Magnetization curves of an Ising model on the tetragonal lattice of chains, with J₁, J₂, J₃ and J₃′

The infinite tetragonal lattice of chains consists of the integer points (x, y, z), with metric R² = 3x² + 3y² + z². Each site has a spin σ = ±1, and H = Σ J σᵢσⱼ, counting each pair once, with couplings labelled by symmetry class.

class | R² | example | pairs per site
1 | 1 | (0,0,0) to (0,0,1) | 1
2 | 3 | (0,0,0) to (1,0,0) | 2
3 | 4 | (0,0,0) to (1,0,1), Δz = ±1 | 4
3′ | 4 | (0,0,0) to (0,0,2), Δz = ±2 | 1

Bound the least energy per site E₀ at each magnetization M from 0 to 1, for (J₁, J₂, J₃, J₃′) = (6, −1, 1, 1), (8, 4, 4, 7), (8, 1, 1, 3), (6, 1, 3, 3) and (10, 1, 2, 2).

With spatial averages M = ⟨σ⟩ and C = ⟨σᵢσⱼ⟩, the energy per site is E = J₁C₁ + 2J₂C₂ + 4J₃C₃ + J₃′C₃′. An inequality that holds in every state of a small cluster can be averaged over all the cluster's symmetry images. That makes it a linear constraint on these moments in any configuration, periodic or not. Below, a, b, c, … are the values on a cluster's sites, in order, and brackets give the classes of their pairs. Coexisting domains of two structures attain the chord between their points (M, E). Kanamori's method proves a chord to be E₀ by writing E minus the chord as a sum of nonnegative terms.

For (6, −1, 1, 1), E = 6C₁ − 2C₂ + 4C₃ + C₃′. A search of periodic cells suggests these structures, with moments (M, C₁, C₂, C₃, C₃′):
I: σ = −1 only where z ≡ 0 mod 2 (2-site cell); (0, −1, 1, −1, 1); E = −11
II: σ = −1 only where z ≡ 0 mod 3 (3-site cell); (1/3, −1/3, 1, −1/3, −1/3); E = −17/3
III: σ = +1 everywhere; (1, 1, 1, 1, 1); E = 9

On the pair a (0,0,0), b (1,0,1) [in class 3], L₁ = ⟨(1−a)(1−b)⟩ = 1 − 2M + C₃ ≥ 0.
On (0,0,0), (0,0,1) [in class 1], L₂ = ⟨(1−a)(1−b)⟩ = 1 − 2M + C₁ ≥ 0.
On the equilateral triangle a (0,0,0), b (1,0,1), c (0,0,2) [ab, bc in class 3; ac in 3′], ⟨(a+b+c)²⟩ = 3 + 4C₃ + 2C₃′ ≥ 1, as the sum is odd, so L₃ = 1 + 2C₃ + C₃′ ≥ 0.
Chord I–II is exact, as E − (16M − 11) = 2L₁ + 6L₂ + L₃ + 2(1 − C₂) ≥ 0.
On (0,0,0), (0,0,2) [in class 3′], L₄ = ⟨(1−a)(1−b)⟩ = 1 − 2M + C₃′ ≥ 0.
Chord II–III is exact, as E − (22M − 13) = 4L₁ + 6L₂ + L₄ + 2(1 − C₂) ≥ 0.

So in a field, with energy E − hM, M = 0 for 0 < h < 16, M = 1/3 for 16 < h < 22 and M = 1 for h > 22. A linear program at fixed M also bounds E₀, starting from the range that the one-site moment leaves each term alone (Fréchet's inequalities). The table gives its bound at the M of I and II as larger clusters are admitted, and the worst gap there, relative to the 11 by which I beats a random arrangement with the same M, which has E = 0.

M | 0 | 1/3 | gap
each term alone (Fréchet) | −13 | −17/3 | 18%
plus L on ≤ 3 sites | −11 | −17/3 | 0

For (8, 4, 4, 7), E = 8C₁ + 8C₂ + 16C₃ + 7C₃′. The candidates are:
IV: σ = −1 only where 2x + 2y + z ≡ 0, 1 mod 4 (4-site cell); (0, 0, −1, 0, −1); E = −15
V: σ = −1 only where 3x + 3y + z ≡ 0, 1 mod 6 (6-site cell); (1/3, 1/3, −1/3, −1/3, −1/3); E = −23/3
VI: σ = −1 only where 2x + 2y + z ≡ 0 mod 4 (4-site cell); (1/2, 0, 0, 0, 0); E = 0
III: M = 1, E = 39

On the rectangle a (0,0,0), b (1,0,0), c (0,0,1), d (1,0,1) [ac, bd in 1; ab, cd in 2; ad, bc in 3], ⟨(a+b+c+d−1)²⟩ = 5 − 8M + 4C₁ + 4C₂ + 4C₃ ≥ 1, so L₅ = 1 − 2M + C₁ + C₂ + C₃ ≥ 0.
Chord IV–V is exact, as E − (22M − 15) = 4L₃ + 3L₄ + 8L₅ ≥ 0.
Chord V–VI is exact, as E − (46M − 23) = 8L₁ + 7L₄ + 8L₅ ≥ 0.
On (0,0,0), (1,0,0) [in class 2], L₆ = ⟨(1−a)(1−b)⟩ = 1 − 2M + C₂ ≥ 0.
Chord VI–III is exact, as E − (78M − 39) = 16L₁ + 8L₂ + 7L₄ + 8L₆ ≥ 0.
So M = 0 for 0 < h < 22, M = 1/3 for 22 < h < 46, M = 1/2 for 46 < h < 78 and M = 1 for h > 78. At M = 0 the linear program's bound, with Fréchet's inequalities always kept, drops from −15 to −23 without L₃ and −25 without L₅. No other single L matters there.

For (8, 1, 1, 3), E = 8C₁ + 2C₂ + 4C₃ + 3C₃′. The candidates are:
I: M = 0, E = −7
VII: σ = −1 only where x + y − z ≡ 0 mod 3 (3-site cell); (1/3, −1/3, −1/3, 1/3, −1/3); E = −3
VI: M = 1/2, E = 0
III: M = 1, E = 17

On (0,0,0), (0,0,1), (0,0,2) [ab, bc in 1; ac in 3′], (a+b+c)² ≥ 1 gives L₇ = 1 + 2C₁ + C₃′ ≥ 0.
On a (0,0,−1), b (0,0,0), c (1,0,0), d (0,0,1) [ab, bd in 1; bc in 2; ac, cd in 3; ad in 3′], ⟨(a+b+c+d−1)²⟩ = 5 − 8M + 4C₁ + 2C₂ + 4C₃ + 2C₃′ ≥ 1, so L₈ = 2 − 4M + 2C₁ + C₂ + 2C₃ + C₃′ ≥ 0.
Chord I–VII is exact, as E − (12M − 7) = 2L₂ + L₇ + 2L₈ ≥ 0.
Chord VII–VI is exact, as E − (18M − 9) = 4L₂ + L₄ + 2L₈ ≥ 0.
Chord VI–III is exact, as E − (34M − 17) = 4L₁ + 8L₂ + 3L₄ + 2L₆ ≥ 0.
So M = 0 for 0 < h < 12, M = 1/3 for 12 < h < 18, M = 1/2 for 18 < h < 34 and M = 1 for h > 34. At M = 0 the linear program's bound drops from −7 to −9 without L₇. No other single L matters there.

For (6, 1, 3, 3), E = 6C₁ + 2C₂ + 12C₃ + 3C₃′. The candidates are:
I: M = 0, E = −13
II: M = 1/3, E = −5
VI: M = 1/2, E = 0
III: M = 1, E = 23

Chord I–II is exact, as E − (24M − 13) = 6L₁ + 2L₂ + L₃ + 2L₈ ≥ 0.
Chord II–VI is exact, as E − (30M − 15) = 8L₁ + 2L₂ + L₄ + 2L₈ ≥ 0.
Chord VI–III is exact, as E − (46M − 23) = 12L₁ + 6L₂ + 3L₄ + 2L₆ ≥ 0.
So M = 0 for 0 < h < 24, M = 1/3 for 24 < h < 30, M = 1/2 for 30 < h < 46 and M = 1 for h > 46.

For (10, 1, 2, 2), E = 10C₁ + 2C₂ + 8C₃ + 2C₃′. The candidates are:
I: M = 0, E = −14
VI: M = 1/2, E = 0
III: M = 1, E = 22

Chord I–VI is exact, as E − (28M − 14) = 4L₁ + 6L₂ + 2L₈ ≥ 0.
Chord VI–III is exact, as E − (44M − 22) = 8L₁ + 10L₂ + 2L₄ + 2L₆ ≥ 0.
So M = 0 for 0 < h < 28, M = 1/2 for 28 < h < 44 and M = 1 for h > 44.

The searches whose results were kept took under 0.01 s, with candidate clusters and inequalities already listed.